Which solvable potential comes closest to a Coulomb-plus-square-root potential for strangeonium?

In the continuum in three dimensions, H = −2∇² + V(r), in GeV and GeV⁻¹, for two quarks of mass 0.5, with V(r) = −0.2/r + 0.7√r. With n radial nodes, bound the levels (n = 0, ℓ = 3), (n = 1, ℓ = 2), (n = 2, ℓ = 1) and (n = 0, ℓ = 6) by pointwise comparison with solvable potentials. Errors, in brackets, are relative to the kinetic energy.

Bounds are rounded outwards (lower ones down, upper ones up). Errors and the gap come from the printed numbers.

Let U be V plus the centrifugal term. If U − W ≥ c everywhere, min–max puts each level above c plus W's level, and U − W ≤ c puts it below. Each c is proved in interval arithmetic, for rounded parameters. Only some of the forms tried are listed. On each side the last is the best, leaving aside any that barely improves on a simpler one. Errors are measured from the middle of the node count's interval.

For n = 0, ℓ = 3, U = −0.2/r + 0.7√r + 24/r², and a validated node count gives 2.52622 < E < 2.52623, with a kinetic energy near 0.520.
- The Coulomb form, W = 2[s(s − 1)/r² − b/r], has the level 2[−b²/(2n + 2s)²]. With s = 4 and b = 4.01: W = 24/r² − 8.02/r and U − W ≥ 2.9573, tightest at r ≈ 8.0. Adding 2[−(4.01/8)²] ≈ −0.5025 gives E ≥ 2.454 (14%).
- The Pöschl–Teller form, W = 2[α²s(s − 1)/sinh²(αr) − α²b(b + 1) sech²(αr)], has the level 2[−α²(b − s − 2n)²] if b > s + 2n. With α = 0.08, s = 3.6 and b = 11.1: W = 0.119808/sinh²(0.08r) − 1.719168 sech²(0.08r) and U − W ≥ 3.24256, tightest at r ≈ 5.8 and 11. Adding 2[−(0.08·7.5)²] ≈ −0.72000 gives E ≥ 2.5225 (0.72%).
- From below, the search found no gain from moving s away from 4 in the Coulomb form.
- The oscillator form, W = 2[s(s − 1)/r² + b²r²], has the level 2[b(4n + 2s + 1)]. With s = 4 and b = 0.0585: W = 24/r² + 0.0068445r² and U − W ≤ 1.5238, tightest at r ≈ 8.8. Adding 2[0.0585·9] ≈ 1.0530 gives E ≤ 2.577 (9.8%).
- The trigonometric Rosen–Morse form, W = 2[s(s − 1)α²/sin²(αr) − bα cot(αr)], has the level 2[−b²/(2n + 2s)² + α²(n + s)²] inside a wall at π/α. With α = 0.11, s = 4.88 and b = 4.24: W = 0.45821248/sin²(0.11r) − 0.9328 cot(0.11r) and U − W ≤ 2.33146, tightest at r ≈ 5.6 and 10. Adding 2[0.5368² − (4.24/9.76)²] ≈ 0.19886 gives E ≤ 2.5304 (0.80%).
- From above, the search found no gain from moving s away from 4 in the oscillator form.
The gap is 1.5%. This is how far the two best curves lie from U:
r | 4.4 | 6.2 | 8.4 | 11 | 14
probability inside r | 2% | 15% | 50% | 85% | 98%
Pöschl–Teller, below | 0.01460 | 0.00060 | 0.00205 | 0.00022 | 0.01885
trigonometric Rosen–Morse, above | 0.01074 | 0.00079 | 0.00144 | 0.00115 | 0.03405

For n = 1, ℓ = 2, U = −0.2/r + 0.7√r + 12/r², and a validated node count gives 2.6691 < E < 2.6692, with a kinetic energy near 0.549.
- Coulomb, with s = 3 and b = 4.03: W = 12/r² − 8.06/r and U − W ≥ 2.9623, tightest at r ≈ 8.0. Adding 2[−(4.03/8)²] ≈ −0.5075 gives E ≥ 2.454 (39%).
- Pöschl–Teller, with α = 0.081, s = 2.62 and b = 11.4: W = 0.0556950168/sinh²(0.081r) − 1.85492592 sech²(0.081r) and U − W ≥ 3.2599, tightest at r ≈ 4.2 and 12. Adding 2[−(0.081·6.78)²] ≈ −0.6032 gives E ≥ 2.656 (2.4%).
- Oscillator, with s = 3 and b = 0.0516: W = 12/r² + 0.00532512r² and U − W ≤ 1.6623, tightest at r ≈ 10. Adding 2[0.0516·11] ≈ 1.1352 gives E ≤ 2.798 (23%).
- Trigonometric Rosen–Morse, with α = 0.11, s = 3.96 and b = 4.02: W = 0.28366272/sin²(0.11r) − 0.8844 cot(0.11r) and U − W ≤ 2.4163, tightest at r ≈ 4.2 and 12. Adding 2[0.5456² − (4.02/9.92)²] ≈ 0.2669 gives E ≤ 2.684 (2.7%).

For n = 2, ℓ = 1, U = −0.2/r + 0.7√r + 4/r², and a validated node count gives 2.8111 < E < 2.8112, with a kinetic energy near 0.578.
- Coulomb, with s = 2 and b = 4.01: W = 4/r² − 8.02/r and U − W ≥ 2.9573, tightest at r ≈ 8.0. Adding 2[−(4.01/8)²] ≈ −0.5025 gives E ≥ 2.454 (62%).
- Pöschl–Teller, with α = 0.086, s = 1.72 and b = 11.3: W = 0.0183184128/sinh²(0.086r) − 2.05594008 sech²(0.086r) and U − W ≥ 3.2391, tightest at r ≈ 2.6 and 13. Adding 2[−(0.086·5.58)²] ≈ −0.4606 gives E ≥ 2.778 (5.7%).
- Oscillator, with s = 2 and b = 0.0471: W = 4/r² + 0.00443682r² and U − W ≤ 1.77, tightest at r ≈ 12. Adding 2[0.0471·13] ≈ 1.2246 gives E ≤ 2.995 (32%).
- Trigonometric Rosen–Morse, with α = 0.12, s = 2.86 and b = 3.18: W = 0.15320448/sin²(0.12r) − 0.7632 cot(0.12r) and U − W ≤ 2.388, tightest at r ≈ 2.8 and 13. Adding 2[0.5832² − (3.18/9.72)²] ≈ 0.4662 gives E ≤ 2.855 (7.6%).

For n = 0, ℓ = 6, U = −0.2/r + 0.7√r + 84/r², and a validated node count gives 3.13731 < E < 3.13732, with a kinetic energy near 0.637.
- Coulomb, with s = 7 and b = 7.84: W = 84/r² − 15.68/r and U − W ≥ 3.7132, tightest at r ≈ 12. Adding 2[−(7.84/14)²] ≈ −0.6272 gives E ≥ 3.086 (8.1%).
- Pöschl–Teller, with α = 0.05, s = 6.28 and b = 20.1: W = 0.165792/sinh²(0.05r) − 2.12055 sech²(0.05r) and U − W ≥ 4.09071, tightest at r ≈ 10 and 16. Adding 2[−(0.05·13.82)²] ≈ −0.95496 gives E ≥ 3.1357 (0.25%).
- Oscillator, with s = 7 and b = 0.0433: W = 84/r² + 0.00374978r² and U − W ≤ 1.8749, tightest at r ≈ 13. Adding 2[0.0433·15] ≈ 1.2990 gives E ≤ 3.174 (5.8%).
- Trigonometric Rosen–Morse, with α = 0.068, s = 8.65 and b = 8.77: W = 0.61196328/sin²(0.068r) − 1.19272 cot(0.068r) and U − W ≤ 2.96087, tightest at r ≈ 9.9 and 15. Adding 2[0.5882² − (8.77/17.3)²] ≈ 0.17799 gives E ≤ 3.1389 (0.25%).

By these comparisons, the step from (n = 0, ℓ = 3) up to (n = 1, ℓ = 2) is between 0.125 and 0.162, which proves their order.